Choosing moments to bound the energy of an acyclic C₁₁H₁₃ non-Kekulé triradical in the Hubbard model

The molecule is C₁₁H₁₃, with the SMILES [CH2]C(=C)C=CC=C([CH2])C([CH2])=C. Its 11 carbons, numbered in that order, have one π orbital each, and the 10 bonds are 1–2–3, 4–5–6–7–8, 9–10, 2–4, 7–9 and 9–11. The Hamiltonian is H = −t Σ hᵢⱼ + U Σ nᵢ↑nᵢ↓, where hᵢⱼ = Σσ (c†ᵢσ cⱼσ + h.c.) hops along a bond. Here t = 1 and U = 1, so energies are in units of t.

E₀ is the lowest energy of this finite lattice model with 11 π electrons. Which of 12 families of constraints raise a lower bound on it most cheaply?

Bounds are rounded outwards (lower ones down, upper ones up), and in the table of candidates, shares between 1.5% and 2% are rounded down. Unless stated otherwise, gaps and percentages come from the printed numbers.

The Hückel levels are ±2.101, ±1.848, ±1.259, ±0.765 and 0 (three times), so 11 free electrons leave an open shell, with three in the three orbitals at 0, at a total of −11.95. With the interaction, the best determinant found gives E₀ ≤ −9.6015, and a Lanczos vector of spin 1/2 over 213,444 determinants gives E₀ ≤ −9.7583. Their difference, 0.1568, serves as the correlation energy.

A ground state chosen with total Sᶻ = ½ makes the matrix ⟨A†B⟩ positive semidefinite for A, B in any list of operators, and has ⟨A†(Σnᵢ − 11)⟩ = ⟨A†(Sᶻ − ½)⟩ = 0, so the least ⟨H⟩ under these conditions is a lower bound. The first list has 1, cᵢσ, nᵢ, nᵢ↑nᵢ↓, cᵢ↑cᵢ↓, the spins Sᵢ and their adjoints. Averaging over particle–hole conjugation and the four permutations of the atoms that preserve H leaves 320 unknown moments, and the bound is −11.9469, which up to rounding is no better than dropping the interaction. No state has the optimal moments found. They make atom 9 empty, single and double with probabilities p₀ = 0.000, p₁ = 1.000 and p₂ = 0.000, for which Cauchy–Schwarz limits √(⟨h₇₉⟩² + ⟨h₉,₁₀⟩² + ⟨h₉,₁₁⟩²) to √(8p₁)(√p₀ + √p₂) = 0.00, yet they have √(0.690² + 1.326² + 1.326²) = 2.00.

At atom 2 the equations of motion are
  [c₂↑, H] = −c₁↑ − c₃↑ − c₄↑ + n₂↓c₂↑,
  [n₂↓c₂↑, H] = n₂↓c₂↑ − (n₂↓c₁↑ − S⁻₂c₁↓ + c†₁↓c₂↑c₂↓) − (n₂↓c₃↑ − S⁻₂c₃↓ + c†₃↓c₂↑c₂↓) − (n₂↓c₄↑ − S⁻₂c₄↓ + c†₄↓c₂↑c₂↓).
They suggest some of these 12 candidates, each taken together with adjoints, spin-rotated images and i ↔ j:
- Hubbard operators: nᵢ↓cᵢ↑ on the 11 atoms
- spin-flip hops: c†ᵢ↑cⱼ↓ on the 10 bonds
- singlet pairs: cᵢ↑cⱼ↓ − cᵢ↓cⱼ↑ on the 10 bonds
- spin-dressed electrons: Sᶻᵢcⱼ↑ + S⁻ᵢcⱼ↓ on the 10 bonds
- charge-dressed electrons: nᵢcⱼ↑ on the 10 bonds
- pair-dressed holes: c†ⱼ↓cᵢ↑cᵢ↓ on the 10 bonds
- electron triples: cᵢ↑cᵢ↓cⱼ↑ on the 10 bonds
- spin twists: Sᵢ×Sⱼ on the 10 bonds
- distant spin dressings: Sᶻᵢcₖ↑ + S⁻ᵢcₖ↓ on the 12 pairs i, k two bonds apart
- distant pair dressings: c†ₖ↓cᵢ↑cᵢ↓ on the 12 pairs i, k two bonds apart
- three-site operators: the spin-½ parts of c†cc, one factor per atom, on the 12 connected triples
- three-site density matrices: ρ ⪰ 0 on the 12 connected triples

Each round tries every candidate left. The table gives the share of the remaining gap that it closes, and in brackets the moments that it adds. Of those that close at least 2% and a third of the round's largest share, the best per added moment is kept. A row ends when its family is kept, and too large means over 3500 moments. We stop after six rounds. Figures for sets whose bounds aren't printed use unrounded values.

candidate | round 1 | round 2 | round 3 | round 4 | round 5 | round 6
Hubbard operators | 83% (112) | 72% (112)
spin-flip hops | 1% (242) | 53% (242) | 1.5% (226) | 9% (198) | 3% (184) | 5% (146)
singlet pairs | 42% (30)
spin-dressed electrons | 0% (268) | 55% (268) | 66% (360)
charge-dressed electrons | 56% (250) | 24% (250) | 11% (342) | 15% (500) | 8% (700) | 15% (600)
pair-dressed holes | 48% (234) | 40% (234) | 10% (334) | 16% (510) | 13% (710) | 20% (600)
electron triples | 0% (162) | 0% (162) | 0% (146) | 0% (126) | 0% (126) | 0.2% (80)
spin twists | 0% (128) | 22% (128) | 0% (128) | 1% (118) | <0.1% (100) | 0.3% (80)
distant spin dressings | 0% (305) | 17% (305) | 62% (409) | 50% (669)
distant pair dressings | 1% (285) | 0.2% (285) | 14% (399) | 1.5% (659) | 4% (877) | 7% (813)
three-site operators | 0% (1607) | 26% (1585) | 12% (1955) | 47% (2589) | too large | too large
three-site density matrices | 64% (846) | 53% (836) | 42% (784) | 47% (664) | 18% (610)

round | added | moments | largest block | seconds for the kept set | E₀ ≥ | gap/correlation energy
1 | singlet pairs | 350 | 18 | 0.2 | −11.0272 | 809%
2 | Hubbard operators | 462 | 18 | 0.3 | −10.1194 | 230%
3 | spin-dressed electrons | 822 | 34 | 0.8 | −9.8814 | 79%
4 | distant spin dressings | 1491 | 52 | 2.7 | −9.8203 | 40%
5 | three-site density matrices | 2101 | 52 | 10 | −9.8092 | 32%
6 | pair-dressed holes | 2701 | 68 | 15 | −9.7992 | 26%

The spin-dressed electrons work together with the singlet pairs: they raise the bound by under 0.001 in round 1, but by 0.695 in round 2. Once the singlet pairs are in, the gain from charge-dressed electrons falls from 1.219 to 0.299. Leaving one family out of the final set multiplies its gap by 1.03 (singlet pairs), 1.88 (Hubbard operators), 2.4 (spin-dressed electrons), 1.38 (distant spin dressings), 1.31 (three-site density matrices) and 1.24 (pair-dressed holes).

Here are some uncertified moments of the optima found, beside the symmetry-averaged trial state's. Some spin correlations are left out.

moment | round 1 | round 2 | round 6 | trial state
⟨n₁↑n₁↓⟩ | 0.066 | 0.090 | 0.128 | 0.131
⟨n₂↑n₂↓⟩ | 0.099 | 0.215 | 0.220 | 0.221
⟨n₄↑n₄↓⟩ | 0.083 | 0.148 | 0.185 | 0.192
⟨n₅↑n₅↓⟩ | 0.098 | 0.198 | 0.212 | 0.214
⟨n₆↑n₆↓⟩ | 0.080 | 0.151 | 0.187 | 0.195
⟨h₁₂⟩ | 1.223 | 1.231 | 1.212 | 1.217
⟨h₂₄⟩ | 0.967 | 0.900 | 0.925 | 0.911
⟨h₄₅⟩ | 1.355 | 1.346 | 1.338 | 1.341
⟨h₅₆⟩ | 1.269 | 1.253 | 1.264 | 1.265
⟨h₆₇⟩ | 1.084 | 1.034 | 1.037 | 1.024
⟨S₁·S₂⟩ | – | – | −0.192 | −0.192
⟨S₂·S₄⟩ | – | – | −0.108 | −0.101
⟨S₄·S₅⟩ | – | – | −0.223 | −0.221
⟨S₅·S₆⟩ | – | – | −0.200 | −0.196

The mean occupations per one-electron orbital, each rounded on its own, are:

level | round 1 | round 2 | round 6 | trial state
−2.101 | 1.999 | 1.994 | 1.989 | 1.989
−1.848 | 1.999 | 1.991 | 1.987 | 1.987
−1.259 | 1.999 | 1.981 | 1.979 | 1.979
−0.765 | 1.998 | 1.950 | 1.958 | 1.958
0.000 | 1.000 | 1.000 | 1.000 | 1.000
0.765 | 0.002 | 0.050 | 0.042 | 0.042
1.259 | 0.001 | 0.019 | 0.021 | 0.021
1.848 | 0.001 | 0.009 | 0.013 | 0.013
2.101 | 0.001 | 0.006 | 0.011 | 0.011

With the multipliers checked in interval arithmetic, the families kept give −9.7992 ≤ E₀ ≤ −9.7583. For other values of U, here is the bracket with the first list and Hubbard operators, and the share of it that one more family closes. Families that would need 1800 moments or more in the original model are left out.

U | 2 | 4 | 8 | 16
E₀ ≤ | −7.984 | −5.519 | −3.178 | −1.659
E₀ ≥ | −8.645 | −6.523 | −4.189 | −2.343
spin-flip hops | 0% | 0% | 0% | 0%
singlet pairs | 0% | 0% | 0% | 1%
spin-dressed electrons | 63% | 60% | 60% | 63%
charge-dressed electrons | 14% | 16% | 18% | 16%
pair-dressed holes | 7% | 6% | 4% | 3%
electron triples | 0% | 0% | 0% | 0%
spin twists | 0% | 0% | 0% | 0%
distant spin dressings | 51% | 34% | 20% | 10%
distant pair dressings | 7% | 2% | 0.5% | 0.1%
three-site density matrices | 31% | 32% | 37% | 43%